Grand potential of free fermions on the triangle-centred kagome lattice with two types of bond at T = 1/2

The infinite triangle-centred kagome lattice has sites A to E in each cell (r₁,r₂). With a bare letter meaning cell 0, the bonds of type 1 are the translates of A–B, A–C(−1,0), A–E(0,−1), B–C, B–C(−1,0), B–E, B–E(0,−1), C–E and C–E(1,−1); those of type 2 are the translates of B–D, C–D and D–E. Spinless fermions hop with the one-particle matrix h, whose elements are −2 on type 1 and −1 on type 2, with site energies −1 on A, D and 1 on B, C, E measured from the chemical potential. With Boltzmann's constant 1, bound W = 1/10 − T ln 2 − Ω, where Ω is the grand potential per site.

Bounds are rounded outwards (lower ones down, upper ones up), and the gaps between them come from the printed numbers. The factor by which the site weights grow is rounded up to a multiple of 1/2.

Over h's eigenvalues ε, Ω = ⟨ε⟩/2 − T⟨ln 2cosh(ε/2T)⟩. So W is the mean of g(x) = (1/2) ln cosh(√x) over the spectrum of x = h². As a sum of T ln(1 + x/ν²) over Matsubara frequencies ν, g has derivatives of alternating sign. The absolute entries of h map the site weights (2, 3, 3, 1, 3) to (20, 32, 32, 10, 32), at most 11 times as much, so x ≤ 121.

Summing the squares in a row of hᵏ gives the diagonal of h²ᵏ.
At A, h²: 3×2² + 1² = 13; h⁴: 13² + 3×8² + 6×4² + 3×2² = 469; h⁶: 3×68² + 61² + 6×22² + 3×18² + 18×8² = 22621.
At B, C and E, h²: 5×2² + 2×1² = 22; h⁴: 22² + 8² + 13×4² + 2×2² + 2×1² = 766.
At D, h²: 4×1² = 4; h⁴: 4×4² + 9×2² = 100; h⁶: 3×28² + 3×18² + 16² + 6×14² + 12×4² + 6×2² = 4972.

For k = 0, 1, …, the moments mₖ = ⟨xᵏ⟩ begin 1, 83/5, 2867/5, 130691/5, 7090499/5, 429059363/5, 27718089347/5, 372675105415. The means of (121 − x)xᵏ begin 522/5, 7176/5, 216216/5, 8723112/5, 428891016/5, 24198093576/5.

A Gauss, Radau or Lobatto rule replaces the spectrum by a few weighted nodes with the same moments up to order K, fixing none, one or both ends of x's range as nodes. The others are the roots of a polynomial that is orthogonal under the weight which vanishes at those ends. The rule integrates a Hermite interpolant of g, whose remainder has one sign, so rules with a node at 0 give lower bounds and the others upper bounds.
K = 1: Lobatto gives (522/605) g(0) + (83/605) g(121), so W ≥ 0.706.
   Gauss gives g(83/5), so W ≤ 1.691.
K = 2: Radau gives 0.5194 g(0) + 0.4806 g(2867/83), so W ≥ 1.245.
   Radau gives 0.9734 g(1196/87) + 0.02660 g(121) ≈ 1.4675 + 0.1371, so W ≤ 1.605.
K = 3: Lobatto gives 0.4691 g(0) + 0.5242 g(693/23) + 0.006661 g(121) ≈ 0 + 1.257 + 0.034, so W ≥ 1.291.
   Gauss, from the roots of 1241x² − 69249x + 437944, gives 0.7739 g(7.272) + 0.2261 g(48.53) ≈ 0.7770 + 0.7092, so W ≤ 1.487.
K = 4: Radau, from the roots of 54743x² − 4454590x + 67673399, gives 0.3711 g(0) + 0.5339 g(20.21) + 0.09498 g(61.16) ≈ 0 + 1.015 + 0.338, so W ≥ 1.353.
   Radau, from the roots of 426179x² − 20846517x + 110053424, gives 0.7177 g(6.020) + 0.2800932 g(42.89479) + 0.002188 g(121) ≈ 0.6344 + 0.8202 + 0.0113, so W ≤ 1.466.

Gaps are relative to the last row's midpoint, W ≈ 1.40, and some odd K are skipped.
K | W ≥ | W ≤ | gap/W
5 | 1.361 | 1.426 | 4.6%
6 | 1.383 | 1.421 | 2.7%
7 | 1.387 | 1.413 | 1.9%
8 | 1.397 | 1.412 | 1.1%
10 | 1.4006 | 1.4066 | 0.43%
12 | 1.4024 | 1.4048 | 0.17%
14 | 1.40336 | 1.40427 | 0.065%
16 | 1.40367 | 1.40406 | 0.028%
18 | 1.40382 | 1.40398 | 0.011%
20 | 1.403884 | 1.403949 | 0.0046%
These rules and 20 exact moments took 0.4 s. The high-temperature series begins with about 4.1500 − 23.892 + 290.42 − 4783.3 ≈ −4513, with growing terms. At K = 8, knowing only x ≤ 242 gives W ≤ 1.412, and having no ceiling W ≤ 1.413, which multiply the gap by 1.0 and 1.1.

Now reverse the hopping's sign on the C–D bonds.
At A, h²: 3×2² + 1² = 13; h⁴: 13² + 3×8² + 6×4² + 3×2² = 469; h⁶: 3×68² + 61² + 2×22² + 4×18² + 2×10² + 18×8² + 2² = 21213.
At B and E, h²: 5×2² + 2×1² = 22; h⁴: 22² + 8² + 12×4² + 2×2² + 2×1² = 750.
At C, h²: 5×2² + 2×1² = 22; h⁴: 22² + 8² + 13×4² + 2×2² + 2×1² = 766.
At D, h²: 4×1² = 4; h⁴: 2×4² + 9×2² = 68; h⁶: 2×24² + 20² + 2×10² + 4×6² + 12×4² + 9×2² = 2124.
The moments become 1, 83/5, 2803/5, 118307/5, 5842627/5, 322885763/5, …, first differing at m₂. With the same K for both models, it takes K = 8 to prove that this raises Ω, by W ≤ 1.390 against the old bound, W ≥ 1.397.